Gap of a frustration-free condensate with 3 modes

N bosons with annihilators a, b, c have the Hamiltonian H/N, where H = B₁†B₁ + B₂†B₂ + B₃†B₃ + B₄†B₄ + B₅†B₅ + B₆†B₆ and
B₁ = a² − ab
B₂ = 2ab − ac
B₃ = 2ac − c²
B₄ = 2b² − bc
B₅ = 4b² − c²
B₆ = 2bc − c²
Bound the least nonzero level Δ as N → ∞.

All bounds are rounded outwards (lower ones down, upper ones up). The percentage width comes from the printed bounds.

H is a sum of positive terms hᵢⱼ, one for each pair of particles. On monomials in the creation operators it acts by differentiation, and is an integer matrix. Two particles: H = [[2,−1,0,0,0,0], [−2,5,−2,0,0,0], [0,−2,5,0,0,−4], [0,0,0,40,−2,−8], [0,0,0,−4,5,−4], [0,0,−2,−8,−2,6]] on a²,ab,ac,b²,bc,c². So a pair term has norm at most 41.924.

Upper bounds. A condensate φ on which every B vanishes has zero energy. Move one boson to an eigenvector of the weighted sum of ∇B∇Bᵀ/|φ|². That state is an eigenstate of H/N up to an error of order 1/√N, so each nonzero eigenvalue x is at least Δ. For example, by amplitudes a:b:c,
1:1:2 has [[17,−1,−8], [−1,89,−44], [−8,−44,26]]/6, x(x² − 22x + 63) = 0, so Δ ≤ 11 − √58 ≤ 3.3843.

Lower bounds. H² sums products of pair terms that coincide (≥ 0), share one particle (T) or are disjoint (R ≥ 0). If T + tR ≥ κH for n particles and some fixed t, averaging over the n-subsets of N particles gives T + tR(n − 3)/(N − 3) ≥ κH(N − 2)/(n − 2). For large N the left side is at most H², so Δ ≥ κ/(n − 2). For n = 3, κ is the least generalized eigenvalue away from the zero mode. On the class of connected states on which H acts:
a³,a²b,a²c,ab²,abc,ac²,b³,b²c,bc²,c³: H = [[6,−2,0,0,0,0,0,0,0,0], [−6,12,−4,−2,0,0,0,0,0,0], [0,−4,12,0,−1,−4,0,0,0,0], [0,−2,0,50,−4,−8,0,0,0,0], [0,0,−2,−8,15,−8,0,0,−4,0], [0,0,−4,−8,−4,16,0,0,0,−12], [0,0,0,0,0,0,120,−4,−8,0], [0,0,0,0,0,0,−12,50,−8,−24], [0,0,0,0,−2,0,−24,−8,16,−12], [0,0,0,0,0,−4,0,−8,−4,18]], T = [[30,−22,4,4,0,0,0,0,0,0], [−66,108,−56,−110,10,24,0,0,0,0], [12,−56,98,16,−12,−64,0,0,4,48], [12,−110,16,866,−134,−136,0,0,8,96], [0,20,−24,−268,190,−124,0,16,−80,120], [0,24,−64,−136,−62,226,0,64,48,−276], [0,0,0,0,0,0,9624,−468,−696,192], [0,0,0,0,8,64,−1404,1050,−176,−456], [0,0,4,8,−40,48,−2088,−176,370,−180], [0,0,16,32,20,−92,192,−152,−60,264]], κ = 0.005323
So Δ ≥ 0.00532.

Lower bounds on Δ as n grows. Knabe's version uses only the n-particle gap ε and the pair term's norm, and the other columns are κ/(n − 2):
n | largest matrix | gap ε of H ≥ | Knabe (ε − 41.924)/(n − 2) | t = 0 | t = 1 | t = 100 | seconds
3 | 10 | 3.958 | none | 0.00532 | 0.00532 | 0.00532 | 0.03
4 | 15 | 7.558 | none | 0.888 | 1.32 | 3.27 | 0.03
5 | 21 | 11.68 | none | 1.28 | 2.00 | 3.342 | 0.03
7 | 36 | 19.15 | none | 1.67 | 2.63 | 3.365 | 0.04
10 | 66 | 29.49 | none | 1.94 | 2.95 | 3.373 | 0.05
15 | 136 | 46.49 | 0.351 | 2.15 | 3.13 | 3.3781 | 0.1
25 | 351 | 80.39 | 1.67 | 2.30 | 3.24 | 3.3809 | 0.7

So 3.3809 ≤ Δ ≤ 3.3843, a width of 0.10% of the upper bound. A worst state (uncertified) at n = 25, t = 100 has mean composition 19:16:65%, against 17:17:67% (100% in all before rounding) for the best condensate above.